Two-electron density-matrix bounds for SbF⁺, (11e, 8o)

The bond length is set to 1.89 Å. H is the Coulomb Hamiltonian of 11 electrons in the 8 natural orbitals of a ²B₁ CASSCF/def2-TZVP (core potential on Sb) solution, with 10 inner orbitals (5 a₁, 1 a₂, 2 b₁, 2 b₂) kept full. This finite model is defined by its integrals in double precision, and its lower bounds say nothing about the continuum.

Orbitals (C2v labels; main atomic weights; outer means beyond the valence shells):
1 (a₁): F 2sσ
2 (a₁): Sb 5sσ
3 (b₁), 4 (b₂): F 2pπ
5 (a₁): σ; F 2p 80%, Sb 5p 16%
6 (b₁): Sb 5pπ
7 (a₁): σ*; Sb 5p 48%, F 2p 12%, non-valence 33%
8 (b₂): partly outer F pπ

The determinant Φ with occupations |22222100⟩ and unpaired spins up lies at −338.4452 hartree. E is H's lowest doublet eigenvalue, in millihartree (mEh) from there, and −E will be called the correlation energy. How closely does each positivity condition bound E, and what does it forbid?

Energy bounds are rounded outwards (lower ones down, upper ones up). The gaps and percentages that follow come from the printed numbers, and are rounded down where marked ≥.

⟨H⟩ is linear in the one- and two-electron density matrices (the moments), so its minimum under conditions that every state obeys is a lower bound, here certified in interval arithmetic. The minimizing moments are called the optimum. With annihilators a, occupations n = a†a and their total N, ⟨B†B⟩ ≥ 0 for any linear combination B of monomials aa (D), a†a† (Q) or a†a (G). For aaa (T1) or a†aa (T2), the three-electron terms cancel in ⟨B†B + BB†⟩ ≥ 0. With S_z = S = 1/2, the sum rules are ⟨X(N↑ − 6)⟩ = ⟨X(N↓ − 5)⟩ = ⟨XS₊⟩ = 0 for X = 1 or a†a. They fix 15 ↑↑, 30 ↑↓ and 10 ↓↓ electron pairs, and 1, 6 and 3 hole pairs. The 876 distinct moments fill blocks of these sizes.
operators | A₁ | A₂ | B₁ | B₂
D, Q, ΔS_z = 0 | 24 | 8 | 16 | 16
D, Q, ΔS_z = ±1 | 8 | 4 | 8 | 8
G, ΔS_z = 0 | 48 | 16 | 32 | 32
G, ΔS_z = ±1 | 24 | 8 | 16 | 16
T1, ΔS_z = ±1/2 | 64 | 48 | 56 | 56
T1, ΔS_z = ±3/2 | 12 | 16 | 14 | 14
T2, ΔS_z = ±1/2 | 224 | 144 | 184 | 184
T2, ΔS_z = ±3/2 | 64 | 48 | 56 | 56

H couples Φ by V = 283 mEh to a function with occupations |22211111⟩ that lies Δ = 2198 above it, so those two alone reach about Δ/2 − √(V² + Δ²/4) = −36. Full CI (252 ²B₁ functions) gives a state Ψ with the leading weights |22222100⟩ 0.970, |22211111⟩ 0.012, |22220120⟩ 0.0077, |22202102⟩ 0.0057, |22121210⟩ 0.0019, |22112201⟩ 0.0012 and occupations 1.999, 1.999, 1.996, 1.975, 1.970, 1.004, 0.031, 0.026. Ψ proves E ≤ −71.403 and is numerically exact, so a lower bound's gap to that is its own slack. Among cheaper upper bounds, CISD (57 functions) gives −68.8, CISDT (152 functions) gives −70.32 and CISDTQ (234 functions) gives −71.355, with excitations counted by orbital occupations.

In the ladder, Pauli caps each spin orbital at one electron. An eigenvalue is the least value of a condition's mean square over B with coefficients of norm 1, and the last column has those below −10⁻⁵ of the next two conditions, at each optimum.
conditions | E ≥ | gap | gap over −E | seconds | eigenvalues
D | −12025 | 11953.597 | 16741% | 0.5 | Q −4.4, G −25
D+Pauli | −8421 | 8349.597 | 11694% | 0.4 | Q −1.0, G −7.8
DQ | −355 | 283.597 | 397% | 0.7 | G −0.67, T1 −0.19
DG | −83.44 | 12.037 | 17% | 1.0 | Q −0.022, T1 −0.017
DQG | −73.95 | 2.547 | 3.6% | 1.2 | T1 −0.0012, T2 −0.0020
DQG+T1 | −73.188 | 1.785 | 2.5% | 1.5 | T2 −0.00072
DQG+T2 | −71.633 | 0.230 | 0.32% | 9.6 | –
DQG+T1+T2 | −71.633 | 0.230 | 0.32% | 12 | –

D alone lets orbital 2 [Sb 5sσ] hold 5.35 electrons, and Pauli closes 30% of the D gap.

The D+Pauli optimum violates Q, for example on orbitals 2 [Sb 5sσ] and 6 [Sb 5pπ]. For B = a†₂↑a†₆↑, B†B = (1−n₂↑)(1−n₆↑) = 1 − n₂↑ − n₆↑ + n₂↑n₆↑ has the rounded mean 0.000 in Ψ, but −0.953 in that optimum. In all, Q closes 97% of the D+Pauli gap. Imposing this inequality alone gives E ≥ −8168, or 3.1% of the gain from Q. All of Q on these 2 orbitals gives E ≥ −7171, or 15% of that gain.

The DQ optimum violates G, for example on orbitals 4 [F 2pπ], 5 [σ], 7 [σ*] and 8 [partly outer F pπ]. Take B₁ = a†₈↓a₄↓, B₂ = a†₄↑a₈↑ and B₃ = a†₅↓a₇↓.
rounded mean of | Ψ | DQ
B₁†B₁ = n₄↓(1−n₈↓) = n₄↓ − n₄↓n₈↓ | 0.987 | 0.917
B₂†B₂ = (1−n₄↑)n₈↑ = n₈↑ − n₄↑n₈↑ | 0.012 | 0.083
B₃†B₃ = (1−n₅↓)n₇↓ = n₇↓ − n₅↓n₇↓ | 0.014 | 0.079
B₁†B₂ = a†₄↓a₈↓a†₄↑a₈↑ = a†₄↑a†₄↓a₈↓a₈↑ | −0.076 | −0.277
B₁†B₃ = a†₄↓a₈↓a†₅↓a₇↓ = −a†₄↓a†₅↓a₈↓a₇↓ | 0.046 | 0.273
B₂†B₃ = a†₈↑a₄↑a†₅↓a₇↓ = −a†₅↓a†₈↑a₇↓a₄↑ | −0.008 | 0.000
For B = B₁ + 2B₂ − 2B₃, the last column gives ⟨B†B⟩ = 0.917 + 4×0.083 + 4×0.079 − 4×0.277 − 4×0.273 − 8×0.000 = −0.635, against 0.667 in Ψ. In all, G closes 99.1% of the DQ gap. Imposing this 3×3 block alone gives E ≥ −337, or 6.4% of the gain from G. All of G on these 4 orbitals gives E ≥ −185.9, or 60% of that gain.

The DG optimum violates Q, for example on orbitals 5 [σ] and 7 [σ*]. Take B₁ = a†₇↑a†₇↓ and B₂ = a†₅↑a†₅↓.
rounded mean of | Ψ | DG
B₁†B₁ = (1−n₇↑)(1−n₇↓) = 1 − n₇↑ − n₇↓ + n₇↑n₇↓ | 0.977 | 0.976
B₂†B₂ = (1−n₅↑)(1−n₅↓) = 1 − n₅↑ − n₅↓ + n₅↑n₅↓ | 0.008 | 0.006
B₁†B₂ = a₇↓a₇↑a†₅↑a†₅↓ = a†₅↑a†₅↓a₇↓a₇↑ | −0.087 | −0.096
In the last column the cross term's size exceeds the Cauchy–Schwarz limit √(0.976×0.006) = 0.077. For B = B₁ + 8B₂, ⟨B†B⟩ = 0.976 + 64×0.006 − 16×0.096 = −0.176, against 0.097 in Ψ. In all, Q closes 79% of the DG gap. Imposing this 2×2 block alone gives E ≥ −83.20, or 2.5% of the gain from Q. All of Q on these 2 orbitals gives E ≥ −83.18, or 2.7% of that gain.

The DQG optimum violates T1, for example on orbitals 4 [F 2pπ], 5 [σ], 7 [σ*] and 8 [partly outer F pπ]. Take B₁ = a₇↑a₄↓a₄↑ and B₂ = a₈↓a₅↑a₄↑ (braces are anticommutators).
rounded mean of | Ψ | DQG
{B₁†, B₁} = n₄↑n₄↓n₇↑ + (1−n₄↑)(1−n₄↓)(1−n₇↑) = 1 − n₄↑ − n₄↓ − n₇↑ + n₄↑n₄↓ + n₄↑n₇↑ + n₄↓n₇↑ | 0.0152 | 0.0156
{B₂†, B₂} = n₄↑n₅↑n₈↓ + (1−n₄↑)(1−n₅↑)(1−n₈↓) | 0.0051 | 0.0043
{B₁†, B₂} = [n₄↑ + (1−n₄↑)]a†₄↓a†₇↑a₈↓a₅↑ = a†₄↓a†₇↑a₈↓a₅↑ | 0.0083 | 0.0089
In the last column the cross term's size exceeds the Cauchy–Schwarz limit √(0.0156×0.0043) = 0.0082. For B = B₁ − 2B₂, ⟨B†B + BB†⟩ = 0.0156 + 4×0.0043 − 4×0.0089 = −0.0028, against 0.0024 in Ψ. In all, T1 closes 30% of the DQG gap. Imposing this 2×2 block alone gives E ≥ −73.92, or 3.9% of the gain from T1. All of T1 on these 4 orbitals gives E ≥ −73.83, or 16% of that gain.

The DQG optimum violates T2, for example on orbitals 5 [σ], 7 [σ*] and 8 [partly outer F pπ]. Take B₁ = a†₈↑a₇↓a₅↑ and B₂ = a†₈↓a₇↓a₅↓.
rounded mean of | Ψ | DQG
{B₁†, B₁} = n₅↑n₇↓(1−n₈↑) + (1−n₅↑)(1−n₇↓)n₈↑ = n₈↑ + n₅↑n₇↓ − n₅↑n₈↑ − n₇↓n₈↑ | 0.0059 | 0.0047
{B₂†, B₂} = n₅↓n₇↓(1−n₈↓) + (1−n₅↓)(1−n₇↓)n₈↓ | 0.0012 | −0.0001
{B₁†, B₂} = −[n₇↓ + (1−n₇↓)]a†₅↑a†₈↓a₈↑a₅↓ = −a†₅↑a†₈↓a₈↑a₅↓ | −0.0012 | −0.0016
The last column's −0.0001 for B₂ is already impossible, and the cross term makes it worse. For B = B₁ + 2B₂, ⟨B†B + BB†⟩ = 0.0047 − 4×0.0001 − 4×0.0016 = −0.0021, against 0.0059 in Ψ. In all, T2 closes 91% of the DQG gap. Imposing this 2×2 block alone gives E ≥ −73.93, or 0.9% of the gain from T2. All of T2 on these 3 orbitals gives E ≥ −73.88, or 3.0% of that gain.

The DQG+T1 optimum violates T2, for example on orbitals 2 [Sb 5sσ] and 6 [Sb 5pπ]. For B = a†₂↑a₆↓a₂↓, {B†, B} = (1−n₂↑)n₂↓n₆↓ + n₂↑(1−n₂↓)(1−n₆↓) = n₂↑ − n₂↑n₂↓ − n₂↑n₆↓ + n₂↓n₆↓ has the mean 0.00005 in Ψ, but −0.00008 in that optimum. In all, T2 closes 87% of the DQG+T1 gap. Imposing this inequality alone gives E ≥ −73.184, or 0.3% of the gain from T2. All of T2 on these 2 orbitals gives E ≥ −73.184, or 0.3% of that gain.

The optima's moments, here and above, are uncertified. In this selection, n with no arrow counts both spins, and S is an orbital's spin.
rounded mean of | Ψ | DQG+T1+T2 | DQG+T1 | DQG | DQ
n₁ | 1.999 | 1.999 | 1.999 | 1.999 | 2.000
n₂ | 1.999 | 1.999 | 1.999 | 1.998 | 1.985
n₃ | 1.996 | 1.996 | 1.996 | 1.996 | 1.808
n₄ | 1.975 | 1.974 | 1.973 | 1.973 | 1.834
n₅ | 1.970 | 1.970 | 1.969 | 1.968 | 1.841
n₆ | 1.004 | 1.004 | 1.005 | 1.006 | 1.193
n₇ | 0.031 | 0.032 | 0.033 | 0.033 | 0.173
n₈ | 0.026 | 0.026 | 0.027 | 0.028 | 0.166
a†₇↑a†₇↓a₅↓a₅↑ | −0.087 | −0.088 | −0.089 | −0.090 | −0.265
a†₈↑a†₈↓a₄↓a₄↑ | −0.076 | −0.076 | −0.077 | −0.078 | −0.277
a†₇↑a†₇↓a₂↓a₂↑ | −0.017 | −0.017 | −0.021 | −0.028 | −0.037
S₅·S₇ | −0.010 | −0.010 | −0.010 | −0.010 | 0.000
S₄·S₈ | −0.009 | −0.009 | −0.010 | −0.009 | −0.002

So −71.633 ≤ E ≤ −71.403. CISD provably holds at least 68.8/73.95 ≥ 93.0% of the correlation energy by DQG, and 68.8/71.633 ≥ 96.0% by DQG+T1+T2.